A ±J spin glass on the square tube, repeating every 20 sites

The infinite square tube consists of the integer points (x, y, z) with y and z each 0 or 1, with metric R² = x² + y² + z². Spins σ = ±1 have H = −Σ J σσ′, with bonds on the pairs at R² = 1. The couplings have period (5,0,0). A cell's sites are a (0,0,0), b (1,0,0), c (2,0,0), d (3,0,0), e (4,0,0), f (0,1,0), g (1,1,0), h (2,1,0), i (3,1,0), j (4,1,0), k (0,0,1), l (1,0,1), m (2,0,1), n (3,0,1), o (4,0,1), p (0,1,1), q (1,1,1), r (2,1,1), s (3,1,1), t (4,1,1). Two letters name a bond, which may cross into the next cell. Unless listed, J = 1.

Sample 1: J = −1 on bg, cm, di, ko, kp, mn, ns, ot, pt.
Sample 2: J = −1 on ab, ae, cm, de, di, dn, gq, is, jt, kp, mr, pt, qr.
Sample 3: J = −1 on af, bg, ch, is, lq, pt.
Sample 4: J = −1 on bg, de, gq, is, jt, kp, ns, pt.

Bound each sample's ground-state energy per cell, E₀, over all configurations of the infinite lattice.

Per cell, E = −S + 2W, where S is the sum of the strengths |J|, and W is that sum over the broken (positive) terms. A loop with a negative product of J is frustrated: it must break a bond. If such loops are weighted so that those through each term add to at most its strength, their total weight is at most W. Those tried here repeat no letter, and loops must close in the infinite lattice.

Sample 1 has S = 40. Its shortest candidates have 4 terms (abgf, aeok, afpk, bchg, bcml, bgql, cdih, chrm, deji, ejto, fjtp, klqp), and the best weights give W ≥ 6. Breaking bg, cm, di, eo, fj, kp in every cell would pay for these, but gives afptok no break. Allowing up to 6 terms (62 candidates) gives 7.
The certificate puts weight 1 on abgf, aeok, chrm, deji, fjtp, klqp, bcdnml. So E₀ ≥ −40 + 2·7 = −26.
Setting σ = −1 only on c, d, n, o, p breaks bc, bg, ch, de, eo, fp, pq, so W = 7 and E₀ = −26. The shortest loops proved 86% of W. A ground state can break terms with spare strength only at zero density, and here these are gh, gq, hi, is, no, ns, ot, qr, rs, st.

Sample 2 has S = 40. Its shortest candidates have 4 terms (abgf, ablk, aejf, aeok, afpk, bcml, bgql, cdih, disn, ejto, fgqp, hisr, klqp, mnsr), and the best weights give W ≥ 6. Breaking af, bl, eo, hi, ns, pq in every cell would pay for these, but gives aednok no break. Allowing up to 6 terms (68 candidates) gives 7.
The certificate puts weight 1 on abgf, bcml, cdih, ejto, klqp, mnsr, aednok. So E₀ ≥ −40 + 2·7 = −26.
Setting σ = −1 only on e, k, l, m, n, o, q, s, t breaks ab, ak, bl, di, ej, pq, rs, so W = 7 and E₀ = −26. The shortest loops proved 86% of W. Strength is spare on fj, fp, gh, gq, hr, ij, is, pt, qr, st.

Sample 3 has S = 40. Its shortest candidates have 4 terms (aejf, afpk, cdih, chrm, disn, fjtp, hisr, ijts, klqp, kotp, lmrq), and the best weights give W ≥ 5. Breaking cd, fj, is, kp, mr in every cell would pay for these, but gives chrsnm no break. Allowing up to 6 terms (59 candidates) gives 6.
The certificate puts weight 1 on aejf, ijts, kotp, lmrq, bcdihg, chrsnm. So E₀ ≥ −40 + 2·6 = −28.
Setting σ = +1 on the whole cell breaks af, bg, ch, is, lq, pt, so W = 6 and E₀ = −28. The shortest loops proved 83% of W. Strength is spare on ab, ak, bl, de, dn, eo, fg, fp, gq, kl, no, pq.

Sample 4 has S = 40. Its shortest candidates have 4 terms (abgf, afpk, bchg, deji, deon, ejto, fgqp, ghrq, hisr, klqp, mnsr, nots), and the best weights give W ≥ 6.
The certificate puts weight 1/2 on afpk, abgf, bchg, deon, deji, ejto, fgqp, ghrq, hisr, klqp, mnsr, nots. So E₀ ≥ −40 + 2·6 = −28.
Setting σ = +1 only on s, t breaks bg, de, gq, kp, ot, rs, so W = 6 and E₀ = −28. Strength is spare on ab, ae, ak, bc, bl, cd, ch, cm, di, dn, fj, hi, ij, is, jt, kl, ko, lm, lq, mn, mr, pt, qr, st.

All this took 0.4 s, with the cell's loops already listed.